Zero-point energy of ²⁸Si¹⁴N⁻ from local energies

The ¹Σ⁺ state of ²⁸Si¹⁴N⁻, not rotating, is modelled in cm⁻¹ on the whole line by

H = −6.521 d²/dx² + V, V = 48700y² + 2200y³ + 2000y⁴, y = 1 − e⁻ˣ < 1.

Here x = 1.9(r − 1.603) for a bond length r in Å, and the reduced mass 9.3321 u gives the kinetic coefficient K = 6.521. V was fitted to CCSD(T)/def2-TZVPPD energies from 1.39 to 1.89 Å (rms error 2 cm⁻¹ about its unrounded minimum) and made to keep a single well outside that range; the rounded numbers define H.

Enclose the lowest eigenvalue E₀, and test the spectroscopic formulas for ²⁸Si¹⁴N⁻ against it. All claims are about this model, not about experiment.

Bounds, including any figure marked "at least", are rounded outwards (lower ones down, upper ones up). Slacks and percentages come from the printed numbers.

Expanding, V = 48700(x² − 0.9548x³ + 0.5566x⁴ + …). Perturbation theory then gives levels Y₀₀ + ωₑ(v + ½) − ωₑxₑ(v + ½)², with ωₑ = 2√(6.521·48700) = 1127.071781, ωₑxₑ = 5.702373 and Dunham's constant Y₀₀ = 0.060692.

A Morse curve D(y − η)² has levels (2v + 1)√(KD)(1 − η) − K(v + ½)². With D = 48130 and η = −0.0002, V minus that curve is about −0.001925 − 19.25y + 570y² + 2200y³ + 2000y⁴, which is at least −0.16 (lowest at y = 0.015). So

E₀ ≥ √(6.521·48130)·1.0002 − 6.521/4 − 0.16 ≥ 558.5.

For A = d/dx + W(y), H = K A†A + U with U = V − KW² + K(1 − y)dW/dy, so E₀ ≥ min U. A linear W repeats the Morse comparison. A term wy² in W would cancel the 2200y³ at w ≈ 1.95, and keeps U bounded below for |w| < √(2000/6.521) = 17.5. Take

W = −0.47743 + 86.43y + 1.95y²,
U ≈ 562.124 − 0.009457y − 26.1y² + 1.921y³ + 1975y⁴.

U has minima 562.037 at y = −0.082 and 562.038 at y = 0.081, so E₀ ≥ 562.03. That removes 96% of the Morse bound's slack. It is still 0.14 under the best upper bound below, 562.170300. In an uncertified grid solution the discarded K⟨A†A⟩ accounts for 7.9×10⁻⁵ cm⁻¹, and the rest is the mean of U above the bound.

From above, take φ = exp(−86.03x − 86.5e⁻ˣ). Integrating by parts, 173⟨yⁿ⁺¹⟩ = (0.94 − n)⟨yⁿ⟩ + n⟨yⁿ⁻¹⟩, so ⟨y⟩ = 0.005434, ⟨y²⟩ = 0.0057784624, ⟨y³⟩ = 2.741×10⁻⁵ and ⟨y⁴⟩ = 9.9878×10⁻⁵. The kinetic energy is 6.521·86.03/2, and

E₀ ≤ ⟨H⟩ ≈ 280.50082 + 281.41112 + 0.06030 + 0.19976, at most 562.1720.

The local energy Hφ/φ ≈ 562.63 − 33.84y − 91.75y² + 2200y³ + 2000y⁴ has variance σ² = 5.5854. Also V ≥ 48200(y + 0.0006)² − 2, which puts E₁ above 1666. Temple's inequality, E₀ ≥ ⟨H⟩ − σ²/(E₁ − ⟨H⟩), then lowers ⟨H⟩ by 5.5854/(1666 − 562.1720) ≈ 0.00506, to E₀ ≥ 562.1669.

Now multiply φ by a polynomial F(y). Any positive ψ gives Barta's bound E₀ ≥ min Hψ/ψ, which is the factorization with W = −ψ′/ψ; a linear program chooses F for it. Temple's bound uses the F of lowest energy (Ritz's). Each slack is the distance below 562.170300, relative to the anharmonic shift |E₀ − ωₑ/2| = 1.37.

degree ≤ | Barta | slack | Temple | slack | Ritz (upper) | time
0 | 217.9 | 25100% | 562.1669 | 0.25% | 562.1720 | 200 ms
2 | 559.7 | 180% | 562.1673 | 0.22% | 562.1719 | 500 ms
4 | 561.89 | 20% | 562.170290 | 0.00073% | 562.170302 | 500 ms
6 | 562.157 | 0.97% | 562.170299 | 7.3×10⁻⁵% | 562.170300 | 600 ms
8 | 562.16998 | 0.023% | 562.170299 | 7.3×10⁻⁵% | 562.170300 | 1.3 s

Barta's certificate for degree ≤ 6 is F = 1 + 0.007685y + 0.03607y² − 0.6207y³ − 0.913y⁴ − 0.593y⁵ + 1.09y⁶. Its local energy dips to 562.1580 at y = −0.152, 562.1580 at y = −0.014 and 562.1579 at y = 0.111, while φ has an rms width of 0.076 in y. Sturm's theorem shows that neither F nor (H − 562.157)(Fφ)/φ has a root with y ≤ 1.

Barta's bound passes Temple's for φ alone at degree 8. For ²⁸Si¹⁴N⁻ the best enclosure is 562.170299 ≤ E₀ ≤ 562.170300 cm⁻¹. Hence ωₑ/2 = 563.54 is too high by at least 1.3, ωₑ/2 − ωₑxₑ/4 = 562.1103 is too low by at least 0.059 and ωₑ/2 − ωₑxₑ/4 + Y₀₀ = 562.170989 is too high by at least 0.00068.

Gaps and ratios use the printed bounds unless stated. Intermediate decimals and uncertified values are each rounded from full precision, but the tested formulas use the printed constants. The final lower bound is the table's at degree 6, and the worked certificates are lower rungs.